Boundary terms in a cluster bound for the symmetric periodic Anderson model on the chain at n = 2

Spin-½ electrons move on an infinite one-dimensional lattice. Each site i also has a second orbital, labelled i′. The bonds are j–(j+1). Each site has two bonds.

  H = −Σ_bonds t T_ij + Σ_sites [(U₂/2) q_i′² − v T_ii′],

with T_ij = Σ_σ (c†_iσ c_jσ + h.c.) and q_i = n_i − 1. Here t = 1, U₂ = 2 and v = 0.5. There are n = 2 electrons per site, and e is the ground-state energy per site.

Take 3 consecutive sites, numbered 1 to 3. Which equalities between the means of equivalent operators raise its lower bound on e most, once the weights of H's own terms are optimized?

Bounds are rounded outwards (lower ones down, upper ones up). Gaps and percentages come from the printed numbers.

Averaging a ground state over the lattice's symmetries keeps its energy and gives equivalent terms equal means. So if a cluster operator h has the same total coefficient, for each type of term, as one cell of H, then e = ⟨h⟩, which is at least the lowest level λ of h over all sectors of particle number and Sᶻ. Particle–hole symmetry makes a chemical potential unnecessary. A cluster's means refer to the lowest state of h, or to a mixture if there are several. The cluster has the bonds 12 23. Equal weights give
  h = −(1/6)(T_11′ + T_22′ + T_33′) − 0.5(T_12 + T_23) + (1/3)(q_1′² + q_2′² + q_3′²),
and e ≥ −1.6530. The largest sector has 400 states. Some of the means that should agree are (uncertified)
  q_1′² 0.164, q_2′² 0.043;
  T_11′ 1.044, T_22′ 0.415.
The optimized weights round to
  h = −0.5 T_22′ − (T_12 + T_23)/2 + q_2′².
With 0, 1, 2, … electrons the lowest levels are about 1.00, −0.28, −1.21, −1.570, −1.570, −1.570, −1.570, −1.570, −1.570, −1.570, −1.21, −0.28, 1.00. The proved minimum gives e ≥ −1.5701.

Upper bounds come from trial states. Uncorrelated sites, filled at random so as to minimize just the on-site terms, have energy about −0.6180. A Hartree–Fock state in a doubled cell (local spins up to 0.45 per orbital, hardly any net spin) gives e ≤ −1.4158. Matrix-product states of bond dimension 16, 40 and 100 give e ≤ −1.4205, −1.4248 and −1.4261. A gap is the distance from a lower bound to −1.4261, relative to the energy −0.6180 + 1.4261 = 0.8081 gained over the uncorrelated sites.

If operators F and G are equivalent in the lattice, a multiple of F − G may be added to h, and the best one forces ⟨F⟩ = ⟨G⟩. Below, operators are averaged over the permutations generated by (1 3). We write S_i for the spin at i, X_ij = Σ_σ (c†_iσ c_jσ + h.c.)(n_i,−σ − ½), Y_ij = Σ_σ (c†_iσ c_jσ + h.c.)(n_i,−σ − n_j,−σ)², S_ij = ½ c†_i σ c_j + h.c. (σ being the Pauli matrices) and R_kij = c†_k↑ c†_k↓ (c_i↓ c_j↑ + c_j↓ c_i↑) + h.c. For the five types of operator whose means disagree most, among simple ones on up to three orbitals, imposing just the most violated relation gives
  X_2′1 − X_1′2, with mean 0.168: e ≥ −1.5382;
  S_2·S_2′ − S_1·S_1′, with mean 0.104: e ≥ −1.5517;
  Y_11′ − Y_22′, with mean 0.068: e ≥ −1.5676;
  q_2² − q_1², with mean 0.062: e ≥ −1.5684;
  S_2′·S_1′2 − S_1′·S_12′, with mean 0.061: e ≥ −1.5701.
Each step below makes such trials and keeps the best, reoptimizing all coefficients.
step | F | G | ⟨F⟩, ⟨G⟩ before | both after | lower bound | its rise as a share of the starting gap
1 | X_2′1 | X_1′2 | 0.168, 0.0002 | 0.130 | −1.5382 | 22%
2 | q_1² S_2·S_2′ | q_2² S_1·S_1′ | 0.008, −0.118 | −0.034 | −1.5380 | 0.1%
3 | R_11′2 | R_212′ | 0.198, 0.182 | 0.184 | −1.5376 | 0.3%
4 | q_1² | q_2² | 0.547, 0.494 | 0.495 | −1.5375 | 0.1%
5 | q_1² S_1′·S_2′ | q_2² S_1′·S_2′ | −0.204, −0.209 | −0.193 | −1.5374 | 0.1%
6 | S_2′·S_1′2 | S_1′·S_12′ | 0.153, 0.141 | 0.151 | −1.5374 | 0%
7 | q_2 T_12′ | q_1 T_1′2 | −0.183, −0.189 | −0.184 | −1.5373 | 0.1%

Optimizing the weights of H's terms imposes 2 relations and gives −1.5701. Whole families (on any orbitals, primed or not), with P_ij = c†_i↑ c†_i↓ c_j↓ c_j↑ + h.c., add to that:
family | more relations | lower bound | share of that gap closed
+ X_ij | 2 | −1.5381 | 22%
+ S_i·S_j | 2 | −1.5517 | 13%
+ q_k² T_ij | 4 | −1.5529 | 12%
+ q_k² S_i·S_j | 6 | −1.5593 | 7.5%
+ P_ij | 2 | −1.5602 | 6.9%
+ q_i q_j | 2 | −1.5634 | 4.7%
+ Y_ij | 1 | −1.5676 | 1.7%
+ q_i² | 1 | −1.5684 | 1.2%
+ S_k·S_ij | 2 | −1.5698 | 0.2%
+ the families on up to two orbitals together | 12 | −1.5377 | 23%
+ the families on up to three orbitals together | 28 | −1.5371 | 23%
The first eight families' largest mismatches at the optimized weights are X_2′1 0.168 against X_1′2 0.0002; S_2·S_2′ −0.080 against S_1·S_1′ −0.184; q_1′² T_12 0.116 against q_2′² T_12 0.061; q_1² S_2·S_2′ −0.035 against q_2² S_1·S_1′ −0.093; P_1′2 0.000 against P_12′ −0.018; q_1′ q_2 0.000 against q_1 q_2′ −0.018; Y_11′ 0.469 against Y_22′ 0.401; q_2² 0.496 against q_1² 0.434.
The families R_kij, q_k T_ij and q_i² q_j², with six relations in all, gain next to nothing alone and have no row. The last row took 1 s from a warm start, and the seven chosen relations reach 99.4% of its gain over their starting point.

The gap 0.1110 of the best bound splits among the terms of H by the difference of their uncertified means:
term | coefficient per site | mean in the bound | in the best trial state | part of the gap
q_i′² | 1 | 0.06576 | 0.10292 | 0.0372
T_ii′ | −0.5 | 0.56540 | 0.72053 | −0.0776
T_ij | −1 | 1.32007 | 1.16886 | 0.1512
These approximate parts add up to 0.1108.

Result: −1.5371 ≤ e ≤ −1.4261, a gap of 14%. The lower bound comes from adding the families on up to three orbitals together, by a separate certificate that is not shown. The best mean-field energy found, −1.4158, is too high by 0.0103 to 0.1213.